Sobolev-type inequalities for a quadratic-plus-quartic potential on the half-line

(a) A particle on the half-line x > 0, with ψ(0) = 0, has H = −d²/dx² + V with V = 2x⁴ + x²/4 (ħ²/2m = 1). E₀ is its lowest energy. Bound E₀ from below by integrals over the classically allowed region.
(b) As in (a), with V = 2x⁴ + 9x².

Bounds are rounded outwards (lower ones down, upper ones up), and integrals are rounded up. Gaps and percentages come from the rounded numbers as printed.

(a) Writing ψ = xf(x) makes f a radial function in 3 dimensions, with ∇²f = f″ + 2f′/x and weight x².

On the line, a well −v binds with energy at most κ², where κ^(2p − 1) = Cₚ∫vᵖ, C₁ = 1/2, C₂ = 3/16 and C₃ = 5/36 (Keller's sharp form of Sobolev's inequality). In the variable ln x, H ≥ μ says that the well x²(μ − V) binds with κ ≤ 1/2. V increases, so for μ = V(R) it is enough that Cₚ∫x^(2p − 1)(μ − V)ᵖ dx over (0, R) is at most (1/2)^(2p − 1).

With x = Rs, μ − V = a(1 − s⁴) + b(1 − s²), where a = 2R⁴ and b = R²/4. Let Iₚ = ∫x^(2p − 1)(μ − V)ᵖ over (0, R).

I₁ = R²(a/3 + b/4) = 2R⁶/3 + R⁴/16. At R = 1.05, with each term rounded up, that is at most 0.8934 + 0.076 = 0.9694, within the allowed 1, so E₀ ≥ 2·1.05⁴ + (1/4)·1.05² > 2.70.

I₂ = R⁴(a²/12 + 7ab/60 + b²/24) = R¹²/3 + 7R¹⁰/120 + R⁸/384. At R = 1.04, with each term rounded up, that is at most 0.5337 + 0.0864 + 0.0036 = 0.6237, within the allowed 2/3, so E₀ ≥ 2·1.04⁴ + (1/4)·1.04² > 2.61.

I₃ = R⁶(8a³/315 + 29a²b/560 + ab²/28 + b³/120) = 64R¹⁸/315 + 29R¹⁶/560 + R¹⁴/224 + R¹²/7680. At R = 0.95, with each term rounded up, that is at most 0.0808 + 0.0228 + 0.0022 + 0.0001 = 0.1059, within the allowed 9/40, so E₀ ≥ 2·0.95⁴ + (1/4)·0.95² > 1.85.

Upper bound. The mean energy of any trial state is at least E₀. The state f = e^(−ax²/2) has ⟨xⁿ⁺²⟩/⟨xⁿ⟩ = (n + 3)/(2a), and kinetic energy 3a/2. So ⟨H⟩ = 3a/2 + 15/(2a²) + 3/(8a), which has a minimum near a = 2.19, and a = 7/3 gives E₀ ≤ 7/2 + 135/98 + 9/56 = 1975/392 < 5.04.

So 2.70 ≤ E₀ ≤ 5.04, a gap of 47% of the zero-point energy. Numerically (uncertified) E₀ ≈ 4.964. On the same scale the lower bounds 2.70, 2.61 and 1.85 miss it by 46%, 47% and 63%, and the upper by 1.5%.

(b) With x = Rs, μ − V = a(1 − s⁴) + b(1 − s²), where a = 2R⁴ and b = 9R².

I₁ = R²(a/3 + b/4) = 2R⁶/3 + 9R⁴/4. At R = 0.78, with each term rounded up, that is at most 0.1502 + 0.8329 = 0.9831, within the allowed 1, so E₀ ≥ 2·0.78⁴ + 9·0.78² > 6.215.

I₂ = R⁴(a²/12 + 7ab/60 + b²/24) = R¹²/3 + 21R¹⁰/10 + 27R⁸/8. At R = 0.78, with each term rounded up, that is at most 0.017 + 0.1751 + 0.4625 = 0.6546, within the allowed 2/3, so E₀ ≥ 2·0.78⁴ + 9·0.78² > 6.215.

I₃ = R⁶(8a³/315 + 29a²b/560 + ab²/28 + b³/120) = 64R¹⁸/315 + 261R¹⁶/140 + 81R¹⁴/14 + 243R¹²/40. At R = 0.7, with each term rounded up, that is at most 0.0004 + 0.0062 + 0.0393 + 0.0841 = 0.13, within the allowed 9/40, so E₀ ≥ 2·0.7⁴ + 9·0.7² = 24451/5000 > 4.890.

Upper bound. The state f = e^(−ax²/2) has ⟨xⁿ⁺²⟩/⟨xⁿ⟩ = (n + 3)/(2a), and kinetic energy 3a/2. So ⟨H⟩ = 3a/2 + 15/(2a²) + 27/(2a), which has a minimum near a = 3.45, and a = 7/2 gives E₀ ≤ 21/4 + 30/49 + 27/7 = 1905/196 < 9.720.

So 6.215 ≤ E₀ ≤ 9.720, a gap of 36% of the zero-point energy. Numerically (uncertified) E₀ ≈ 9.7113. On the same scale the lower bounds 6.215, 6.215 and 4.890 miss it by 36%, 36% and 50%, and the upper by 0.090%.